An exciton in one subband of a thick well in a magnetic field

The attraction v is the mean of 1/√(r² + z²) over a Gaussian separation z with standard deviation w = 2. In excitonic units the relative motion in the continuum plane has H = −½∇² + V, with V = −v + 0.125r² for equal masses and zero pseudomomentum in a field B = 1. Enclose E, the lowest level with angular momentum m = 0.

Bounds are rounded outwards (lower ones down, upper ones up), and coefficients so as to lower each tangent and raise the parabola. Gaps and percentages come from the printed numbers.

Near 0, v ≈ 0.3989 ln(4.239/r), and far out v ≈ 1/r − 2/r³. Since V ≥ −1/r, the Coulomb level with no nodes, n = 1/2, gives E ≥ −1²/(2·0.5²) = −2. V is convex in 1/r, so it lies above its tangent at r = 0.7, −0.1922 − 0.3414/r. Hence E ≥ −0.1922 − 0.3414²/(2·0.5²) ≥ −0.4254. V is concave in r², so it lies below the parabola −0.718 + 0.2402r² that touches at r = 1.2. Its frequency is ω = √0.4804, so E ≤ −0.718 + ω ≤ −0.024.

The positive function ψ = (r + 4.7)^(16.45) exp(−3.67r) has
  Hψ/ψ = V − 6.73445 + 0.085/r + 62.1215/(r + 4.7) − 127.07625/(r + 4.7)².
Interval arithmetic shows that this exceeds −0.17 everywhere, so by Barta's theorem E does too.
Some values, each from the unrounded v:
r | r·v | V | tangent | parabola | Hψ/ψ
0.03 | 0.0593 | −1.98 | −11.6 | −0.718 | 1.58
0.1 | 0.150 | −1.49 | −3.61 | −0.716 | 0.0476
0.3 | 0.319 | −1.05 | −1.33 | −0.696 | −0.161
0.5 | 0.433 | −0.835 | −0.875 | −0.658 | −0.153
0.8 | 0.554 | −0.613 | −0.619 | −0.564 | −0.147
1 | 0.614 | −0.489 | −0.534 | −0.478 | −0.151
2 | 0.790 | 0.105 | −0.363 | 0.243 | −0.146
3 | 0.870 | 0.835 | −0.306 | 1.44 | 0.0533
5 | 0.938 | 2.94 | −0.260 | 5.29 | 1.27

Temple's E ≥ ⟨H⟩ − variance/(ρ − ⟨H⟩) needs a floor ρ under all but one level of m = 0. The tangent at r = 1.6, with n = 3/2, gives 0.8055 − 1.514²/(2·1.5²) ≥ 0.2961. Counting nodes in a staircase below V gives ρ = 1.01. The trial φ = (1 + 1.4r)exp(−1.4r) has Hφ = (1.96 − 1.372r)exp(−1.4r) + Vφ, so ⟨H⟩ ≈ 0.326667 − 0.664935 + 0.212585 = −0.125683, the first term being kinetic, with variance 0.0318. Subtracting 0.0318/1.14 gives E ≥ −0.154.

Lehmann's and Ritz's bounds from (1 + αr)exp(−αr), with a geometric sequence of α chosen afresh in each row. The moments (uncertified) are Ritz's, and the variance is that of the mixture with the highest Temple bound. Gaps are relative to the last ⟨v⟩.
functions | first α | ratio | ⟨r⟩ | ⟨v⟩ | variance | lower | upper | gap/⟨v⟩ | seconds, given the α
1 | 1.4 | – | 1.11 | 0.665 | 0.032 | −0.154 | −0.125 | 0.043 | 0.02
2 | 1.7 | 1.2 | 1.07 | 0.671 | 0.011 | −0.1458 | −0.1362 | 0.014 | 0.02
3 | 2 | 1.2 | 1.06 | 0.672 | 0.0020 | −0.1413 | −0.1394 | 0.0028 | 0.02
5 | 1 | 1.3 | 1.05 | 0.673 | 4.6e-4 | −0.14055 | −0.14019 | 5.3e-4 | 0.03
8 | 2 | 1.2 | 1.05 | 0.673 | 1.2e-4 | −0.140277 | −0.140246 | 4.6e-5 | 0.05
12 | 2 | 1.2 | 1.05 | 0.673 | 8.9e-6 | −0.1402533 | −0.1402484 | 7.3e-6 | 0.07
17 | 0.7 | 1.3 | 1.05 | 0.673 | 2.3e-6 | −0.1402504 | −0.1402487 | 2.5e-6 | 0.1

So −0.1402504 ≤ E ≤ −0.1402487. Half of the variance comes from r < 3.0 with one function, and from r < 2.5 with 17. Relative to ⟨v⟩, the earlier lower bounds fall short of the best upper one by 276% (Coulomb), 42% (tangent) and 4.4% (Barta).

Varying B:
B | tangent | parabola | lower | upper
0.35 | −0.4878 | −0.225 | −0.34234 | −0.34232
0.7 | −0.46 | −0.126 | −0.24337 | −0.24329
1 | −0.4254 | −0.024 | −0.14026 | −0.14024
1.4 | −0.3696 | 0.128 | 0.01115 | 0.01126
2.8 | −0.1245 | 0.7158 | 0.60056 | 0.60073